Free energy of the Ashkin–Teller model on the honeycomb lattice

The infinite honeycomb lattice has sites A and B in each cell (x,y). The bonds are A–B, A–B(−1,0), A–B(0,−1) and their translates, where a bare letter means cell 0. Each site has an arrow at 0, 1, 2 or 3 right angles. δᵢⱼ is 1 for parallel arrows, oᵢⱼ is 1 for opposite ones, and both are otherwise 0. The Boltzmann weight has a factor (8/7)^δᵢⱼ · 3^oᵢⱼ for each bond. Z sums these weights on a box of N sites with free boundaries. Bound p = lim (ln Z)/N, which is −βf per site.

Bounds are rounded outwards (lower ones down, upper ones up). Gaps and percentages come from the printed numbers, unless stated otherwise.

The best product state found is uniform. By Gibbs–Bogoliubov, p is at least any state's entropy plus its mean log weight, here ln 4 + (3/8) ln(8/7) + (3/8) ln 3, so p ≥ 1.8483.

Order the sites by y, then x, then letter, and write the weight as a product of one factor W per site, which depends on that site and on a few earlier ones, its shield. Summing over the last site turns its W into a number R(shield), and so on backwards, so each site multiplies Z by between min R and max R. Moving a positive factor from some sites in one W to their translates in another leaves p unchanged, and can make R more even. Each site is numbered 0, and its shield 1, 2, … is the first k of its list, but always includes those before the semicolon, with which it interacts.
A: B(−1,0), B(0,−1); B(1,−1), B(2,−1), B(3,−1), B(−2,0)
B: A; B(1,−1), B(−1,0), B(2,−1), B(3,−1), B(−2,0)
Shield states are listed up to rotations and reflections of all the spins together.

With nothing moved, only the sites that interact with site 0 matter.
A: W = (8/7)^(δ₀₁ + δ₀₂) · 3^(o₀₁ + o₀₂), so R(00) = 64/49 + 2 + 9 = 603/49, R(01) = 2×8/7 + 2×3 = 58/7, R(02) = 2×24/7 + 2 = 62/7.
B: W = (8/7)^δ₀₁ · 3^o₀₁, and R = 8/7 + 2 + 3 = 43/7 always.
Hence 58/7 × 43/7 ≤ e^(2p) ≤ 603/49 × 43/7, and 1.964 ≤ p ≤ 2.163.

At k = 2, move factors from 1,2 of A to 0,2 of B.
A: W = (8/7)^(δ₀₁ + δ₀₂) · 3^(o₀₁ + o₀₂) · (21/31)^δ₁₂ · (14/15)^o₁₂, so R(00) = 192/217 + 2×21/31 + 189/31 = 1809/217, R(01) = 2×8/7 + 2×3 = 58/7, R(02) = 2×16/5 + 2×14/15 = 124/15.
B: W = (8/7)^δ₀₁ · 3^o₀₁ · (31/21)^δ₀₂ · (15/14)^o₀₂, so R(00) = 248/147 + 2 + 45/14 = 2029/294, R(01) = 8/7 + 31/21 + 3 + 15/14 = 281/42, R(02) = 60/49 + 2 + 31/7 = 375/49.
Hence 124/15 × 281/42 ≤ e^(2p) ≤ 1809/217 × 375/49, and 2.006 ≤ p ≤ 2.078.

At k = 3, move factors from 1,2 of A to 0,2 of B; 2,3 of A to 3,0 of B; 1,2 of B to 0,3 of A and 1,3 of B to 0,1 of A.
A: W = (8/7)^(δ₀₁ + δ₀₂) · 3^(o₀₁ + o₀₂) · (2/3)^δ₁₂ · (22/23)^δ₂₃ · (30/29)^δ₀₃ · (13/14)^o₁₂ · (23/20)^o₀₃ · (64/63)^o₀₁, so R(000) = 8.842, R(001) = 0.8707 + 0.6897 + 6.0952 + 0.7667 ≈ 8.422, R(002) = 8.640, R(010) = 8.830, R(011) = 8.439, R(012) = 8.610, R(013) = 8.608, R(020) = 3.293 + 2×0.929 + 3.719 = 8.870, R(021) = 8.446, R(022) = 8.479.
B: W = (8/7)^δ₀₁ · 3^o₀₁ · (3/2)^δ₀₂ · (23/22)^δ₀₃ · (29/30)^δ₁₂ · (14/13)^o₀₂ · (20/23)^o₁₂ · (63/64)^o₁₃, so R(000) = 6.789, R(001) = 6.757, R(002) = 1.63125 + 2×0.95156 + 3.21402 ≈ 6.748, R(010) = 6.772, R(011) = 6.788, R(012) = 6.749, R(013) = 6.769, R(020) = 6.771, R(021) = 6.762, R(022) = 1.05351 + 2×0.85598 + 4.02699 ≈ 6.792.
Hence, rounding outwards, 8.422 × 6.748 ≤ e^(2p) ≤ 8.870 × 6.793, and 2.020 ≤ p ≤ 2.050.

Next, arbitrary moved factors are optimized for each side separately, the lower one by a local search. The upper bound is then the Markov entropy decomposition, which replaces the entropy per site by that of a site given its shield. Gaps are relative to Δ = p − 1.8483, the gain over uniformly random states, which is 0.183 at the midpoint of the best bounds.
k | shield states | p ≥ | p ≤ | gap/Δ | time
1 | 4 | 1.964 | 2.163 | 109% | 0.07 s
2 | 6 | 2.008 | 2.077 | 38% | 0.08 s
3 | 20 | 2.023 | 2.048 | 14% | 0.09 s
4 | 72 | 2.0301 | 2.0336 | 1.9% | 0.1 s
5 | 272 | 2.0305 | 2.0334 | 1.6% | 0.2 s
6 | 1,056 | 2.03132 | 2.03182 | 0.27% | 2 s

Adding B(2,−1) for A and B(2,−1) for B at k = 4 divides the gap by 7.1, while adding B(3,−1) for A and B(3,−1) for B at k = 5 removes 17% of it. The Bethe approximation, 2.0298, lies 0.83% of Δ below the best lower bound. At k = 5, the upper bound is 2.163 with nothing moved, no better with one-site factors, 2.0357 with pairs and 2.0334 with triples, as with all factors. Leaving one site that doesn't interact with site 0 out of a k = 5 shield raises the unrounded upper bound by these shares of Δ: for A, B(1,−1) 16%, B(2,−1) 1.4%, B(3,−1) under 0.001%; for B, B(1,−1) 64%, B(−1,0) 7.8%, B(2,−1) 7.8%, B(3,−1) 0.11%.

The local distribution that attains the k = 6 upper bound has, uncertified, ⟨δᵢⱼ⟩ = 0.185 and ⟨oᵢⱼ⟩ = 0.497, against 0.250 and 0.250 in the product state. With the weight 3^(oᵢⱼ) changed to w^(oᵢⱼ), w = 20/7 gives p ≤ 1.99596 and w = 63/20 gives p ≤ 2.06878. As p is convex in ln w, with slope (3/2)⟨oᵢⱼ⟩, chords to p ≥ 2.03132 prove 0.483 ≤ ⟨oᵢⱼ⟩ ≤ 0.512, averaged over bonds.